# Anderson's bound from overlapping clusters, with boundary terms: three Zn–H σ bonds of ZnH₄²⁻

ZnH₄²⁻, tetrahedral at the metal. Bond lengths in Å: Zn–H3, Zn–H4, Zn–H5 1.58. We keep 6 electrons in 6 atom-centred combinations of RHF/def2-SVP orbitals, and freeze the other 30. They are 1 = sp(Zn→H3), 2 = s(H3), 3 = sp(Zn→H4), 4 = s(H4), 5 = sp(Zn→H5), 6 = s(H5). Only the Coulomb integrals (pp|qq) and the larger exchange integrals (pq|pq) are kept, and the mean field of the others is included in h. Off-diagonal elements of h that are smaller than 40 millihartree are dropped.

H = Σ h_pq E_pq + ½ Σ (pq|rs) (E_pq E_rs − δ_qr E_ps), where E_pq = a†_p↑ a_q↑ + a†_p↓ a_q↓. It is defined by these rounded integrals, in units of 10 millihartree, with h_pq = h_qp and (pq|rs) = (qp|rs) = (rs|pq). Any others are zero.
h11 = −94, h22 = −128, h33 = −94, h44 = −128, h55 = −94, h66 = −128, h12 = −30, h13 = −5, h15 = −5, h34 = −30, h35 = −5, h56 = −30
(11|11) = 36, (11|22) = 38, (11|33) = 29, (11|44) = 24, (11|55) = 29, (11|66) = 24, (22|22) = 80, (22|33) = 24, (22|44) = 20, (22|55) = 24, (22|66) = 20, (33|33) = 36, (33|44) = 38, (33|55) = 29, (33|66) = 24, (44|44) = 80, (44|55) = 24, (44|66) = 20, (55|55) = 36, (55|66) = 38, (66|66) = 80
(13|13) = 3, (15|15) = 3, (35|35) = 3

Proved bounds are rounded outwards, and the gaps between them come from the printed numbers. Means, estimates and other approximate numbers below are rounded one at a time, so a list of them can miss its exact total in the last digit, and one that shows as zero may just be small. The bounds and gains that are used to compare choices come from unrounded coefficients, so a proof with rounded ones can differ from them. Choices that are combined are tuned again together, so their gains do not simply add.

The aim is to bound the lowest energy E of 6 electrons from below. If H is a sum of terms H_c on small clusters, and each has the lowest level e_c, then every H_c − e_c is a sum of squares, and E ≥ Σ e_c. Let z1 = E_11 − 1 be the excess of electrons in orbital 1, S1 its spin, T12 = E_12 + E_21 a hop and P12 = (E_12² + E_21²)/2 a pair hop, and so on.

## A trial state

For an upper bound use a Gutzwiller state ψ. Start from the determinant with these molecular orbitals, given as unnormalized combinations of orbitals 1 to 6:
two electrons in each of (12, 20, 1, 0, 1, 0), (1, 0, 12, 20, 1, 0) and (1, 0, 1, 0, 12, 20)
Expand it in occupations of the original orbitals, and multiply each term by g_p for every doubly occupied p, with g = (1, 0.75, 1, 0.75, 1, 0.75).
Summing exactly over its determinants gives ⟨z⟩ ≈ (−0.31, 0.31, −0.31, 0.31, −0.31, 0.31) and E ≤ −431.66.

## Making H short-ranged

Choose a few clusters so that every hop and exchange integral lies in one, preferring those whose couplings are strong and share an orbital: A = {1, 2, 3, 4}, B = {1, 2, 3, 5} and C = {3, 4, 5, 6}. We allow at most three clusters of four orbitals, and stop sooner if an extra one would add little in that respect.
In terms of the z, H has the constant −265.5, the linear terms 65 z1 + 38 z2 + 65 z3 + 38 z4 + 65 z5 + 38 z6, and the repulsion ½ Σ J_pq z_p z_q, with J_pq = (pp|qq) − ½ (pq|pq) for p ≠ q and J_pp = (pp|pp). An exchange integral also contributes (pq|pq)(P_pq − 2 S_p·S_q). The repulsion reaches beyond the clusters, so split it into a part that fits inside them and a long-ranged part W(z) that is a sum of squares when the charges add up to zero. The more is kept inside, the less is lost with W. Tuned numerically for clusters that share each term equally, and rounded, the part inside is
1.7 z1² + 27.7 z2² + 1.7 z3² + 27.7 z4² + 1.1 z5² + 32.3 z6² + 9.4 z1 z2 − 5.1 z1 z3 − 4.6 z1 z4 − 5.6 z1 z5 − 4.6 z2 z3 − 4.6 z2 z4 − 5.1 z2 z5 + 9.4 z3 z4 − 5.6 z3 z5 − 5.1 z4 z5 + 13.5 z5 z6
Exact elimination shows that the rest, W, is nonnegative for charges that add up to zero. So W(z − m) ≥ 0 for m = (−0.3, 0.3, −0.3, 0.3, −0.3, 0.3), which is near ⟨z⟩ and has the same sum as z. Dropping that square leaves W(z) − W(z − m), which has at most a constant and terms that are linear in z. Since Σ z = 0, we can also take a tuned chemical potential μ = 59.1 from every linear term and put it in the constant, which matters because the number of electrons in a cluster is not fixed. Then
H ≥ −265.509 + 0.77 z1 − 26.23 z2 + 0.77 z3 − 26.23 z4 + 0.71 z5 − 26.23 z6 + 1.7 z1² + 27.7 z2² + 1.7 z3² + 27.7 z4² + 1.1 z5² + 32.3 z6² + 9.4 z1 z2 − 5.1 z1 z3 − 4.6 z1 z4 − 5.6 z1 z5 − 4.6 z2 z3 − 4.6 z2 z4 − 5.1 z2 z5 + 9.4 z3 z4 − 5.6 z3 z5 − 5.1 z4 z5 + 13.5 z5 z6 − 30 T12 − 5 T13 − 6 S1·S3 + 3 P13 − 5 T15 − 6 S1·S5 + 3 P15 − 30 T34 − 5 T35 − 6 S3·S5 + 3 P35 − 30 T56

## Equal shares

Divide each term about equally among the clusters that contain it:
HA = 0.4 z1 − 13.1 z2 + 0.3 z3 − 13.1 z4 + 0.8 z1² + 13.8 z2² + 0.6 z3² + 13.8 z4² + 4.7 z1 z2 − 15 T12 − 2.5 z1 z3 − 2.5 T13 − 3 S1·S3 + 1.5 P13 − 4.6 z1 z4 − 2.3 z2 z3 − 4.6 z2 z4 + 4.7 z3 z4 − 15 T34
HB = 0.37 z1 − 13.13 z2 + 0.3 z3 + 0.4 z5 + 0.9 z1² + 13.9 z2² + 0.6 z3² + 0.6 z5² + 4.7 z1 z2 − 15 T12 − 2.6 z1 z3 − 2.5 T13 − 3 S1·S3 + 1.5 P13 − 5.6 z1 z5 − 5 T15 − 6 S1·S5 + 3 P15 − 2.3 z2 z3 − 5.1 z2 z5 − 2.8 z3 z5 − 2.5 T35 − 3 S3·S5 + 1.5 P35
HC = 0.17 z3 − 13.13 z4 + 0.31 z5 − 26.23 z6 + 0.5 z3² + 13.9 z4² + 0.5 z5² + 32.3 z6² + 4.7 z3 z4 − 15 T34 − 2.8 z3 z5 − 2.5 T35 − 3 S3·S5 + 1.5 P35 − 5.1 z4 z5 + 13.5 z5 z6 − 30 T56

| cluster | lowest level, rounded down, with its three best numbers of electrons |
| --- | --- |
| A | −34.79 with 3 (doublet); −55.41 with 4 (singlet); −43.86 with 5 (doublet) |
| B | −31.1 with 2 (singlet); −31.1 with 3 (doublet); −31.02 with 5 (doublet) |
| C | −62.82 with 3 (doublet); −82.8 with 4 (singlet); −68.71 with 5 (doublet) |

So E ≥ −265.509 − 55.41 − 31.1 − 82.8 = −434.819.

## Where the clusters disagree

The bound can be low because we dropped a square, or because the separate ground states of the clusters fail to fit together into one state of all the electrons. To fit, they must at least agree about the orbitals that they share. We compare seven types of operator on those orbitals: charges, squared charges, products of charges, hops, spin couplings, pair hops and hops times charges, by which we mean (z_p + z_q) T_pq. Here are the means in those ground states, for up to three operators of each type, on which they differ most.

| operator | in each cluster | in ψ |
| --- | --- | --- |
| z3 | −0.31 in A, −0.51 in B, −0.29 in C | −0.31 |
| z5 | −0.50 in B, −0.30 in C | −0.31 |
| z3² | 0.49 in A, 0.52 in B, 0.48 in C | 0.49 |
| z5² | 0.51 in B, 0.49 in C | 0.49 |
| z1 z3 | 0.10 in A, 0.14 in B | 0.09 |
| T13 | 0.11 in A, 0.24 in B | 0.15 |
| (z1 + z3) T13 | −0.04 in A, −0.11 in B | −0.05 |
| z2 z3 | −0.10 in A, −0.17 in B | −0.10 |
| T23 | 0.03 in A, −0.09 in B | 0.04 |
| (z2 + z3) T23 | 0.01 in A, 0.08 in B | 0.01 |
| z3 z5 | 0.03 in B, 0.08 in C | 0.09 |
| T35 | 0.98 in B, 0.08 in C | 0.15 |
| (z3 + z5) T35 | −0.95 in B, −0.03 in C | −0.05 |

Adding x times an operator to one cluster and taking it from another leaves the sum unchanged. To first order it raises the bound by x times the difference of the means, so it should be added where its mean is larger. But that holds only until another level of a cluster becomes its lowest, which can be almost at once, as tuning μ tends to leave two levels nearly tied. So the means are only a guide. Even operators that aren't in H can be moved.

Here is the bound when some types of operator may be moved in the best way, with μ and the split of the repulsion tuned again each time (computed, not proved). With exactly equal shares it is about −434.74, and all the types together would give about −432.06. To find which of them matter, add them one at a time, best first. Stop at four, or once all the rest would gain less than 1 millihartree or 8% of the remaining gap to the upper bound. Besides rounding, two things can make a proof fall short of these bounds: its tuning favours small coefficients, and leaves W a safety margin.

Alone: charges, −434.62; squared charges, −434.42; products of charges, −434.61; hops, −433.19; spin couplings, −434.69; pair hops, −434.71; hops times charges, −434.10. Take the hops.

Adding next: charges, −433.07; squared charges, −433.14; products of charges, −433.11; spin couplings, −432.90; pair hops, −433.01; hops times charges, −433.15. Take the spin couplings.

Adding next: charges, −432.53; squared charges, −432.62; products of charges, −432.49; pair hops, −432.66; hops times charges, −432.87. Take the products of charges.

Adding next: charges, −432.39; squared charges, −432.37; pair hops, −432.24; hops times charges, −432.48. Take the pair hops.

## A second bound

Tuned again for that choice, and rounded, the part inside is
8.5 z1² + 34.5 z2² + 25.5 z4² + 25.5 z6² + 23 z1 z2 + 0.5 z2 z3 + 0.5 z2 z5 + 5.5 z3 z4 − 8.5 z3 z5 − 8.5 z3 z6 − 8.5 z4 z5 − 9 z4 z6 + 5.5 z5 z6
Exact elimination shows that the new W is also nonnegative for charges that add up to zero. With the same m, and μ = 61.4,
H ≥ −265.5 + 0.3 z1 − 26.7 z2 + 0.3 z3 − 26.7 z4 + 0.3 z5 − 26.7 z6 + 8.5 z1² + 34.5 z2² + 25.5 z4² + 25.5 z6² + 23 z1 z2 + 0.5 z2 z3 + 0.5 z2 z5 + 5.5 z3 z4 − 8.5 z3 z5 − 8.5 z3 z6 − 8.5 z4 z5 − 9 z4 z6 + 5.5 z5 z6 − 30 T12 − 5 T13 − 6 S1·S3 + 3 P13 − 5 T15 − 6 S1·S5 + 3 P15 − 30 T34 − 5 T35 − 6 S3·S5 + 3 P35 − 30 T56

Letting the hops, spin couplings, products of charges and pair hops move, and rounding, gives
HA = 0.1 z1 − 13.3 z2 + 0.1 z3 − 13.3 z4 + 4.3 z1² + 17.3 z2² + 12.8 z4² − 5 z1 z2 − 14.9 T12 − 21.8 S1·S2 − 2 T13 − 3 S1·S3 + 1.4 P13 + 0.5 z2 z3 + 0.2 T23 − 0.1 S2·S3 + 2.8 z3 z4 − 15 T34
HB = 0.2 z1 − 13.4 z2 + 0.1 z3 + 0.1 z5 + 4.2 z1² + 17.2 z2² + 28 z1 z2 − 15.1 T12 + 21.8 S1·S2 − 3 T13 − 3 S1·S3 + 1.6 P13 − 5 T15 − 6 S1·S5 + 3 P15 − 0.2 T23 + 0.1 S2·S3 + 0.5 z2 z5 + 0.1 T35 + 0.1 P35
HC = 0.1 z3 − 13.4 z4 + 0.2 z5 − 26.7 z6 + 12.7 z4² + 25.5 z6² + 2.7 z3 z4 − 15 T34 − 8.5 z3 z5 − 5.1 T35 − 6 S3·S5 + 2.9 P35 − 8.5 z3 z6 − 8.5 z4 z5 − 9 z4 z6 + 5.5 z5 z6 − 30 T56

| cluster | lowest level, rounded down, with its three best numbers of electrons |
| --- | --- |
| A | −30.14 with 3 (doublet); −38.57 with 4 (singlet); −38.56 with 5 (doublet) |
| B | −45.2 with 3 (doublet); −45.22 with 4 (singlet); −45.17 with 5 (doublet) |
| C | −62.38 with 3 (doublet); −83.04 with 4 (singlet); −71.6 with 5 (doublet) |

So E ≥ −265.5 − 38.57 − 45.22 − 83.04 = −432.33.

The lower bound is at most 0.67 below the upper bound. Evaluating each nonnegative part in ψ shows where that slack lies.

| part | slack |
| --- | --- |
| the dropped square W(z − m) | 0.00 |
| cluster A, above its lowest level | 0.15 |
| cluster B, above its lowest level | 0.18 |
| cluster C, above its lowest level | 0.33 |
| rounding of the total and of the rows above | 0.01 |

## Result

So −432.33 ≤ E ≤ −431.66 is proved for this Hamiltonian. The window is 0.67 wide (about 6.7 millihartree). Diagonalizing in floating point gives E ≈ −431.80, which isn't part of the proof.

# The same method for three Zn–H σ bonds of ZnH₄²⁻ with its Zn–H5 bond stretched to 1.80 Å

ZnH₄²⁻, tetrahedral at the metal, with its Zn–H5 bond stretched from 1.58 to 1.80 Å. Bond lengths in Å: Zn–H3, Zn–H4 1.58. We keep 6 electrons in 6 atom-centred combinations of RHF/def2-SVP orbitals, and freeze the other 30. They are 1 = sp(Zn→H3), 2 = s(H3), 3 = sp(Zn→H4), 4 = s(H4), 5 = sp(Zn→H5), 6 = s(H5). Only the Coulomb integrals (pp|qq) and the larger exchange integrals (pq|pq) are kept, and the mean field of the others is included in h. Off-diagonal elements of h that are smaller than 40 millihartree are dropped.

H = Σ h_pq E_pq + ½ Σ (pq|rs) (E_pq E_rs − δ_qr E_ps), where E_pq = a†_p↑ a_q↑ + a†_p↓ a_q↓. It is defined by these rounded integrals, in units of 10 millihartree, with h_pq = h_qp and (pq|rs) = (qp|rs) = (rs|pq). Any others are zero.
h11 = −93, h22 = −127, h33 = −93, h44 = −127, h55 = −95, h66 = −120, h12 = −30, h13 = −5, h15 = −5, h34 = −30, h35 = −5, h56 = −25
(11|11) = 36, (11|22) = 38, (11|33) = 29, (11|44) = 24, (11|55) = 30, (11|66) = 23, (22|22) = 80, (22|33) = 24, (22|44) = 20, (22|55) = 25, (22|66) = 19, (33|33) = 36, (33|44) = 38, (33|55) = 30, (33|66) = 23, (44|44) = 80, (44|55) = 25, (44|66) = 19, (55|55) = 36, (55|66) = 35, (66|66) = 73
(13|13) = 3, (15|15) = 3, (35|35) = 3

The aim is to bound the lowest energy E of 6 electrons from below.

## A trial state

For an upper bound use a Gutzwiller state ψ. Start from the determinant with these molecular orbitals, given as unnormalized combinations of orbitals 1 to 6:
two electrons in each of (29, 50, 1, −1, 2, −1), (1, −1, 29, 50, 2, −1) and (1, −1, 1, −1, 26, 50)
Expand it in occupations of the original orbitals, and multiply each term by g_p for every doubly occupied p, with g = (1, 0.75, 1, 0.75, 1, 0.7).
Summing exactly over its determinants gives ⟨z⟩ ≈ (−0.33, 0.33, −0.33, 0.33, −0.37, 0.38) and E ≤ −415.54.

## Making H short-ranged

Choose a few clusters so that every hop and exchange integral lies in one, preferring those whose couplings are strong and share an orbital: A = {1, 2, 3, 4}, B = {1, 2, 3, 5} and C = {3, 4, 5, 6}. We allow at most three clusters of four orbitals, and stop sooner if an extra one would add little in that respect.
In terms of the z, H has the constant −257.5, the linear terms 66 z1 + 39 z2 + 66 z3 + 39 z4 + 65 z5 + 35.5 z6, and the repulsion ½ Σ J_pq z_p z_q, with J_pq = (pp|qq) − ½ (pq|pq) for p ≠ q and J_pp = (pp|pp). An exchange integral also contributes (pq|pq)(P_pq − 2 S_p·S_q). The repulsion reaches beyond the clusters, so split it into a part that fits inside them and a long-ranged part W(z) that is a sum of squares when the charges add up to zero. Tuned numerically for clusters that share each term equally, and rounded, the part inside is
1.7 z1² + 27.7 z2² + 1.8 z3² + 27.7 z4² + 0.4 z5² + 29.8 z6² + 9.4 z1 z2 − 5 z1 z3 − 4.6 z1 z4 − 5.4 z1 z5 − 4.5 z2 z3 − 4.6 z2 z4 − 4.9 z2 z5 + 9.5 z3 z4 − 5.3 z3 z5 + 0.1 z3 z6 − 4.9 z4 z5 + 10.7 z5 z6
Exact elimination shows that the rest, W, is nonnegative for charges that add up to zero. So W(z − m) ≥ 0 for m = (−0.3, 0.3, −0.3, 0.3, −0.4, 0.4), which is near ⟨z⟩ and has the same sum as z. Dropping that square leaves W(z) − W(z − m), which has at most a constant and terms that are linear in z. Since Σ z = 0, we can also take a tuned chemical potential μ = 57.9 from every linear term and put it in the constant, which matters because the number of electrons in a cluster is not fixed. Then
H ≥ −257.5 + 1.37 z1 − 25.63 z2 + 1.37 z3 − 25.63 z4 + 0.37 z5 − 29.13 z6 + 1.7 z1² + 27.7 z2² + 1.8 z3² + 27.7 z4² + 0.4 z5² + 29.8 z6² + 9.4 z1 z2 − 5 z1 z3 − 4.6 z1 z4 − 5.4 z1 z5 − 4.5 z2 z3 − 4.6 z2 z4 − 4.9 z2 z5 + 9.5 z3 z4 − 5.3 z3 z5 + 0.1 z3 z6 − 4.9 z4 z5 + 10.7 z5 z6 − 30 T12 − 5 T13 − 6 S1·S3 + 3 P13 − 5 T15 − 6 S1·S5 + 3 P15 − 30 T34 − 5 T35 − 6 S3·S5 + 3 P35 − 25 T56

## Equal shares

Divide each term about equally among the clusters that contain it:
HA = 0.7 z1 − 12.8 z2 + 0.5 z3 − 12.8 z4 + 0.8 z1² + 13.8 z2² + 0.6 z3² + 13.8 z4² + 4.7 z1 z2 − 15 T12 − 2.5 z1 z3 − 2.5 T13 − 3 S1·S3 + 1.5 P13 − 4.6 z1 z4 − 2.3 z2 z3 − 4.6 z2 z4 + 4.8 z3 z4 − 15 T34
HB = 0.67 z1 − 12.83 z2 + 0.5 z3 + 0.2 z5 + 0.9 z1² + 13.9 z2² + 0.6 z3² + 0.2 z5² + 4.7 z1 z2 − 15 T12 − 2.5 z1 z3 − 2.5 T13 − 3 S1·S3 + 1.5 P13 − 5.4 z1 z5 − 5 T15 − 6 S1·S5 + 3 P15 − 2.2 z2 z3 − 4.9 z2 z5 − 2.6 z3 z5 − 2.5 T35 − 3 S3·S5 + 1.5 P35
HC = 0.37 z3 − 12.83 z4 + 0.17 z5 − 29.13 z6 + 0.6 z3² + 13.9 z4² + 0.2 z5² + 29.8 z6² + 4.7 z3 z4 − 15 T34 − 2.7 z3 z5 − 2.5 T35 − 3 S3·S5 + 1.5 P35 + 0.1 z3 z6 − 4.9 z4 z5 + 10.7 z5 z6 − 25 T56

| cluster | lowest level, rounded down, with its three best numbers of electrons |
| --- | --- |
| A | −35.04 with 3 (doublet); −55.43 with 4 (singlet); −43.58 with 5 (doublet) |
| B | −31.31 with 2 (singlet); −31.31 with 3 (doublet); −31.24 with 5 (doublet) |
| C | −54.84 with 3 (doublet); −74.37 with 4 (singlet); −60.01 with 5 (doublet) |

So E ≥ −257.5 − 55.43 − 31.31 − 74.37 = −418.61.

## Where the clusters disagree

The bound can be low because we dropped a square, or because the separate ground states of the clusters fail to fit together into one state of all the electrons. Here are the means in those ground states, for up to three operators of each type, on which they differ most.

| operator | in each cluster | in ψ |
| --- | --- | --- |
| z3 | −0.31 in A, −0.51 in B, −0.29 in C | −0.33 |
| z5 | −0.50 in B, −0.37 in C | −0.37 |
| z3² | 0.49 in A, 0.52 in B, 0.48 in C | 0.50 |
| z1 z3 | 0.10 in A, 0.14 in B | 0.11 |
| T13 | 0.11 in A, 0.24 in B | 0.10 |
| (z1 + z3) T13 | −0.04 in A, −0.11 in B | −0.04 |
| z2 z3 | −0.10 in A, −0.17 in B | −0.11 |
| T23 | 0.03 in A, −0.09 in B | 0.03 |
| (z2 + z3) T23 | 0.01 in A, 0.08 in B | 0.01 |
| z3 z5 | 0.03 in B, 0.10 in C | 0.12 |
| T35 | 0.98 in B, 0.09 in C | 0.13 |
| (z3 + z5) T35 | −0.95 in B, −0.03 in C | −0.05 |

Here is the bound when some types of operator may be moved in the best way, with μ and the split of the repulsion tuned again each time (computed, not proved). With exactly equal shares it is about −418.55, and all the types together would give about −415.94.

Alone: charges, −418.44; squared charges, −418.25; products of charges, −418.42; hops, −417.05; spin couplings, −418.51; pair hops, −418.53; hops times charges, −417.89. Take the hops.

Adding next: charges, −416.92; squared charges, −416.99; products of charges, −416.97; spin couplings, −416.75; pair hops, −416.89; hops times charges, −416.95. Take the spin couplings.

Adding next: charges, −416.38; squared charges, −416.48; products of charges, −416.35; pair hops, −416.57; hops times charges, −416.72. Take the products of charges.

Adding next: charges, −416.25; squared charges, −416.22; pair hops, −416.13; hops times charges, −416.32. Take the pair hops.

## A second bound

Tuned again for that choice, and rounded, the part inside is
7.9 z1² + 33.9 z2² + 26 z4² − 0.1 z5² + 23.5 z6² + 21.9 z1 z2 − 0.5 z1 z3 + 0.4 z1 z5 + 0.9 z2 z5 + 6.1 z3 z4 − 7.5 z3 z5 − 7.9 z3 z6 − 7 z4 z5 − 7.9 z4 z6 + 4 z5 z6
Exact elimination shows that the new W is also nonnegative for charges that add up to zero. With the same m, and μ = 60.3,
H ≥ −257.534 + 1.23 z1 − 25.71 z2 + 1.23 z3 − 25.71 z4 + 0.22 z5 − 29.2 z6 + 7.9 z1² + 33.9 z2² + 26 z4² − 0.1 z5² + 23.5 z6² + 21.9 z1 z2 − 0.5 z1 z3 + 0.4 z1 z5 + 0.9 z2 z5 + 6.1 z3 z4 − 7.5 z3 z5 − 7.9 z3 z6 − 7 z4 z5 − 7.9 z4 z6 + 4 z5 z6 − 30 T12 − 5 T13 − 6 S1·S3 + 3 P13 − 5 T15 − 6 S1·S5 + 3 P15 − 30 T34 − 5 T35 − 6 S3·S5 + 3 P35 − 25 T56

Letting the hops, spin couplings, products of charges and pair hops move, and rounding, gives
HA = 0.6 z1 − 12.9 z2 + 0.4 z3 − 12.9 z4 + 4 z1² + 16.9 z2² + 13 z4² − 6.6 z1 z2 − 15 T12 − 22.6 S1·S2 − 0.3 P12 − 1.5 z1 z3 − 1.9 T13 − 2.3 S1·S3 + 1.5 P13 + 0.2 T23 + 2.9 z3 z4 − 15.1 T34
HB = 0.63 z1 − 12.81 z2 + 0.4 z3 + 0.1 z5 + 3.9 z1² + 17 z2² − 0.1 z5² + 28.5 z1 z2 − 15 T12 + 22.6 S1·S2 + 0.3 P12 + z1 z3 − 3.1 T13 − 3.7 S1·S3 + 1.5 P13 + 0.4 z1 z5 − 5 T15 − 6 S1·S5 + 3 P15 − 0.2 T23 + 0.9 z2 z5 + 0.1 T35 − 0.1 S3·S5
HC = 0.43 z3 − 12.81 z4 + 0.12 z5 − 29.2 z6 + 13 z4² + 23.5 z6² + 3.2 z3 z4 − 14.9 T34 − 7.5 z3 z5 − 5.1 T35 − 5.9 S3·S5 + 3 P35 − 7.9 z3 z6 − 7 z4 z5 − 7.9 z4 z6 + 4 z5 z6 − 25 T56

| cluster | lowest level, rounded down, with its three best numbers of electrons |
| --- | --- |
| A | −31.52 with 3 (doublet); −38.35 with 4 (singlet); −38.34 with 5 (doublet) |
| B | −45.71 with 2 (singlet); −45.72 with 3 (doublet); −45.76 with 4 (singlet) |
| C | −54.29 with 3 (doublet); −74.71 with 4 (singlet); −63.46 with 5 (doublet) |

So E ≥ −257.534 − 38.35 − 45.76 − 74.71 = −416.354.

The lower bound is at most 0.82 below the upper bound.

| part | slack |
| --- | --- |
| the dropped square W(z − m) | 0.12 |
| cluster A, above its lowest level | 0.18 |
| cluster B, above its lowest level | 0.28 |
| cluster C, above its lowest level | 0.23 |
| rounding of the total and of the rows above | 0.01 |

## Result

So, rounding outwards, −416.36 ≤ E ≤ −415.54 is proved for this Hamiltonian. The window is 0.82 wide (about 8.2 millihartree). Diagonalizing in floating point gives E ≈ −415.69, which isn't part of the proof.

# The same method for three Zn–H σ bonds of ZnH₄²⁻ with its Zn–H5 bond stretched to 2.75 Å

ZnH₄²⁻, tetrahedral at the metal, with its Zn–H5 bond stretched from 1.58 to 2.75 Å. Bond lengths in Å: Zn–H3, Zn–H4 1.58. We keep 6 electrons in 6 atom-centred combinations of RHF/def2-SVP orbitals, and freeze the other 30. They are 1 = sp(Zn→H3), 2 = s(H3), 3 = sp(Zn→H4), 4 = s(H4), 5 = sp(Zn→H5), 6 = s(H5). Only the Coulomb integrals (pp|qq) and the larger exchange integrals (pq|pq) are kept, and the mean field of the others is included in h. Off-diagonal elements of h that are smaller than 40 millihartree are dropped.

H = Σ h_pq E_pq + ½ Σ (pq|rs) (E_pq E_rs − δ_qr E_ps), where E_pq = a†_p↑ a_q↑ + a†_p↓ a_q↓. It is defined by these rounded integrals, in units of 10 millihartree, with h_pq = h_qp and (pq|rs) = (qp|rs) = (rs|pq). Any others are zero.
h11 = −87, h22 = −123, h33 = −87, h44 = −123, h55 = −92, h66 = −100, h12 = −30, h13 = −6, h15 = −6, h34 = −30, h35 = −6, h56 = −11
(11|11) = 37, (11|22) = 38, (11|33) = 29, (11|44) = 24, (11|55) = 29, (11|66) = 17, (22|22) = 81, (22|33) = 24, (22|44) = 20, (22|55) = 24, (22|66) = 15, (33|33) = 37, (33|44) = 38, (33|55) = 29, (33|66) = 17, (44|44) = 81, (44|55) = 24, (44|66) = 15, (55|55) = 36, (55|66) = 25, (66|66) = 56
(13|13) = 3, (15|15) = 3, (35|35) = 3

The aim is to bound the lowest energy E of 6 electrons from below.

## A trial state

For an upper bound use a Gutzwiller state ψ. Start from the determinant with these molecular orbitals, given as unnormalized combinations of orbitals 1 to 6:
two electrons in each of (30, 50, 2, −1, 4, −1), (2, −1, 30, 50, 4, −1) and (1, −1, 1, −1, 13, 50)
Expand it in occupations of the original orbitals, and multiply each term by g_p for every doubly occupied p, with g = (1, 0.7, 1, 0.7, 1, 0.55).
Summing exactly over its determinants gives ⟨z⟩ ≈ (−0.27, 0.27, −0.27, 0.27, −0.66, 0.67) and E ≤ −384.94.

## Making H short-ranged

Choose a few clusters so that every hop and exchange integral lies in one, preferring those whose couplings are strong and share an orbital: A = {1, 2, 3, 5}, B = {1, 3, 4, 5} and C = {1, 3, 5, 6}. We allow at most three clusters of four orbitals, and stop sooner if an extra one would add little in that respect.
In terms of the z, H has the constant −248.5, the linear terms 65.5 z1 + 38.5 z2 + 65.5 z3 + 38.5 z4 + 54 z5 + 17 z6, and the repulsion ½ Σ J_pq z_p z_q, with J_pq = (pp|qq) − ½ (pq|pq) for p ≠ q and J_pp = (pp|pp). An exchange integral also contributes (pq|pq)(P_pq − 2 S_p·S_q). The repulsion reaches beyond the clusters, so split it into a part that fits inside them and a long-ranged part W(z) that is a sum of squares when the charges add up to zero. Tuned numerically for clusters that share each term equally, and rounded, the part inside is
1.3 z1² + 30.5 z2² + 1.3 z3² + 30.5 z4² − 0.1 z5² + 19.6 z6² + 10.9 z1 z2 − 6.8 z1 z3 − 3.1 z1 z4 − 6.2 z1 z5 − 4.6 z1 z6 − 3.1 z2 z3 − 2.9 z2 z5 + 10.9 z3 z4 − 6.2 z3 z5 − 4.6 z3 z6 − 2.9 z4 z5 − 0.9 z5 z6
Exact elimination shows that the rest, W, is nonnegative for charges that add up to zero. So W(z − m) ≥ 0 for m = (−0.3, 0.3, −0.3, 0.3, −0.7, 0.7), which is near ⟨z⟩ and has the same sum as z. Dropping that square leaves W(z) − W(z − m), which has at most a constant and terms that are linear in z. Since Σ z = 0, we can also take a tuned chemical potential μ = 45.2 from every linear term and put it in the constant, which matters because the number of electrons in a cluster is not fixed. Then
H ≥ −248.905 + 7.48 z1 − 19.29 z2 + 7.48 z3 − 19.29 z4 − 2.49 z5 − 38.53 z6 + 1.3 z1² + 30.5 z2² + 1.3 z3² + 30.5 z4² − 0.1 z5² + 19.6 z6² + 10.9 z1 z2 − 6.8 z1 z3 − 3.1 z1 z4 − 6.2 z1 z5 − 4.6 z1 z6 − 3.1 z2 z3 − 2.9 z2 z5 + 10.9 z3 z4 − 6.2 z3 z5 − 4.6 z3 z6 − 2.9 z4 z5 − 0.9 z5 z6 − 30 T12 − 6 T13 − 6 S1·S3 + 3 P13 − 6 T15 − 6 S1·S5 + 3 P15 − 30 T34 − 6 T35 − 6 S3·S5 + 3 P35 − 11 T56

## Equal shares

Divide each term about equally among the clusters that contain it:
HA = 2.5 z1 − 19.29 z2 + 2.5 z3 − 0.8 z5 + 0.4 z1² + 30.5 z2² + 0.4 z3² + 10.9 z1 z2 − 30 T12 − 2.3 z1 z3 − 2 T13 − 2 S1·S3 + P13 − 2.1 z1 z5 − 2 T15 − 2 S1·S5 + P15 − 3.1 z2 z3 − 2.9 z2 z5 − 2.1 z3 z5 − 2 T35 − 2 S3·S5 + P35
HB = 2.5 z1 + 2.5 z3 − 19.29 z4 − 0.8 z5 + 0.4 z1² + 0.4 z3² + 30.5 z4² − 2.3 z1 z3 − 2 T13 − 2 S1·S3 + P13 − 3.1 z1 z4 − 2.1 z1 z5 − 2 T15 − 2 S1·S5 + P15 + 10.9 z3 z4 − 30 T34 − 2.1 z3 z5 − 2 T35 − 2 S3·S5 + P35 − 2.9 z4 z5
HC = 2.48 z1 + 2.48 z3 − 0.89 z5 − 38.53 z6 + 0.5 z1² + 0.5 z3² − 0.1 z5² + 19.6 z6² − 2.2 z1 z3 − 2 T13 − 2 S1·S3 + P13 − 2 z1 z5 − 2 T15 − 2 S1·S5 + P15 − 4.6 z1 z6 − 2 z3 z5 − 2 T35 − 2 S3·S5 + P35 − 4.6 z3 z6 − 0.9 z5 z6 − 11 T56

| cluster | lowest level, rounded down, with its three best numbers of electrons |
| --- | --- |
| A | −56.79 with 2 (singlet); −56.74 with 3 (doublet); −56.67 with 4 (singlet) |
| B | −56.79 with 2 (singlet); −56.74 with 3 (doublet); −56.67 with 4 (singlet) |
| C | −30.27 with 3 (doublet); −30.39 with 4 (singlet); −30.26 with 8 (singlet) |

So E ≥ −248.905 − 56.79 − 56.79 − 30.39 = −392.875.

## Where the clusters disagree

The bound can be low because we dropped a square, or because the separate ground states of the clusters fail to fit together into one state of all the electrons. Here are the means in those ground states, for up to three operators of each type, on which they differ most.

| operator | in each cluster | in ψ |
| --- | --- | --- |
| z1 | −0.24 in A, −1.00 in B, −0.11 in C | −0.27 |
| z3 | −1.00 in A, −0.24 in B, −0.11 in C | −0.27 |
| z5 | −1.00 in A, −1.00 in B, −0.51 in C | −0.66 |
| z1² | 0.46 in A, 1.00 in B, 0.39 in C | 0.47 |
| z3² | 1.00 in A, 0.46 in B, 0.39 in C | 0.47 |
| z5² | 1.00 in A, 1.00 in B, 0.62 in C | 0.68 |
| z1 z3 | 0.23 in A, 0.23 in B, −0.28 in C | 0.07 |
| T13 | 0.08 in A, 0.08 in B, 1.72 in C | 0.15 |
| S1·S3 | 0.00 in A, 0.00 in B, −0.38 in C | 0.00 |
| P13 | 0.00 in A, 0.00 in B, 0.29 in C | 0.00 |
| (z1 + z3) T13 | −0.06 in A, −0.06 in B, −0.21 in C | −0.05 |
| z1 z5 | 0.23 in A, 1.00 in B, −0.03 in C | 0.17 |
| T15 | 0.09 in A, 0.00 in B, 0.79 in C | 0.23 |
| S1·S5 | 0.00 in A, 0.00 in B, −0.06 in C | 0.00 |
| P15 | 0.00 in A, 0.00 in B, 0.04 in C | 0.01 |
| (z1 + z5) T15 | −0.07 in A, 0.00 in B, −0.29 in C | −0.12 |
| z3 z5 | 1.00 in A, 0.23 in B, −0.03 in C | 0.17 |
| T35 | 0.00 in A, 0.09 in B, 0.79 in C | 0.23 |
| S3·S5 | 0.00 in A, 0.00 in B, −0.06 in C | 0.00 |
| P35 | 0.00 in A, 0.00 in B, 0.04 in C | 0.01 |
| (z3 + z5) T35 | 0.00 in A, −0.07 in B, −0.29 in C | −0.12 |

Here is the bound when some types of operator may be moved in the best way, with μ and the split of the repulsion tuned again each time (computed, not proved). With exactly equal shares it is about −392.58, and all the types together would give about −385.12.

Alone: charges, −389.16; squared charges, −390.72; products of charges, −392.19; hops, −389.50; spin couplings, −392.49; pair hops, −392.53; hops times charges, −391.01. Take the charges.

Adding next: squared charges, −388.97; products of charges, −388.83; hops, −386.11; spin couplings, −389.15; pair hops, −389.16; hops times charges, −388.16. Take the hops.

Adding next: squared charges, −385.93; products of charges, −385.92; spin couplings, −385.65; pair hops, −385.96; hops times charges, −386.00. Take the spin couplings.

Adding next: squared charges, −385.47; products of charges, −385.49; pair hops, −385.42; hops times charges, −385.62. Take the pair hops.

## A second bound

Tuned again for that choice, and rounded, the part inside is
25.7 z2² + 25.7 z4² + 5.3 z5² + 24.2 z6² + 4.8 z1 z2 + 0.2 z1 z3 + 0.3 z1 z4 − 1.6 z1 z6 + 0.3 z2 z3 + 0.1 z2 z5 + 4.8 z3 z4 − 1.6 z3 z6 + 0.1 z4 z5 + 8.6 z5 z6
Exact elimination shows that the new W is also nonnegative for charges that add up to zero. With the same m, and μ = 40.3,
H ≥ −248.558 + 16.75 z1 − 10.22 z2 + 16.75 z3 − 10.22 z4 + 5.24 z5 − 31.62 z6 + 25.7 z2² + 25.7 z4² + 5.3 z5² + 24.2 z6² + 4.8 z1 z2 + 0.2 z1 z3 + 0.3 z1 z4 − 1.6 z1 z6 + 0.3 z2 z3 + 0.1 z2 z5 + 4.8 z3 z4 − 1.6 z3 z6 + 0.1 z4 z5 + 8.6 z5 z6 − 30 T12 − 6 T13 − 6 S1·S3 + 3 P13 − 6 T15 − 6 S1·S5 + 3 P15 − 30 T34 − 6 T35 − 6 S3·S5 + 3 P35 − 11 T56

Letting the charges, hops, spin couplings and pair hops move, and rounding, gives
HA = 15.5 z1 − 10.22 z2 + 1.7 z5 + 25.7 z2² + 1.8 z5² + 4.8 z1 z2 − 30 T12 + 0.1 z1 z3 − 3.1 T13 − 3 S1·S3 + 1.5 P13 − 4.1 T15 − 3.5 S1·S5 + 2.2 P15 + 0.3 z2 z3 + 0.1 z2 z5 + 0.1 P35
HB = 15.5 z3 − 10.22 z4 + 1.7 z5 + 25.7 z4² + 1.8 z5² + 0.1 z1 z3 − 3.1 T13 − 3 S1·S3 + 1.5 P13 + 0.3 z1 z4 + 0.1 P15 + 4.8 z3 z4 − 30 T34 − 4.1 T35 − 3.5 S3·S5 + 2.2 P35 + 0.1 z4 z5
HC = 1.25 z1 + 1.25 z3 + 1.84 z5 − 31.62 z6 + 1.7 z5² + 24.2 z6² + 0.2 T13 − 1.9 T15 − 2.5 S1·S5 + 0.7 P15 − 1.6 z1 z6 − 1.9 T35 − 2.5 S3·S5 + 0.7 P35 − 1.6 z3 z6 + 8.6 z5 z6 − 11 T56

| cluster | lowest level, rounded down, with its three best numbers of electrons |
| --- | --- |
| A | −55.04 with 3 (doublet); −55.01 with 4 (triplet); −54.97 with 5 (doublet) |
| B | −55.04 with 3 (doublet); −55.01 with 4 (triplet); −54.97 with 5 (doublet) |
| C | −27.06 with 4 (triplet); −27.09 with 5 (doublet); −27.12 with 6 (singlet) |

So E ≥ −248.558 − 55.04 − 55.04 − 27.12 = −385.758.

The lower bound is at most 0.82 below the upper bound.

| part | slack |
| --- | --- |
| the dropped square W(z − m) | 0.27 |
| cluster A, above its lowest level | 0.18 |
| cluster B, above its lowest level | 0.18 |
| cluster C, above its lowest level | 0.17 |
| rounding of the total and of the rows above | 0.02 |

## Result

So, rounding outwards, −385.76 ≤ E ≤ −384.94 is proved for this Hamiltonian. The window is 0.82 wide (about 8.2 millihartree). Diagonalizing in floating point gives E ≈ −385.11, which isn't part of the proof.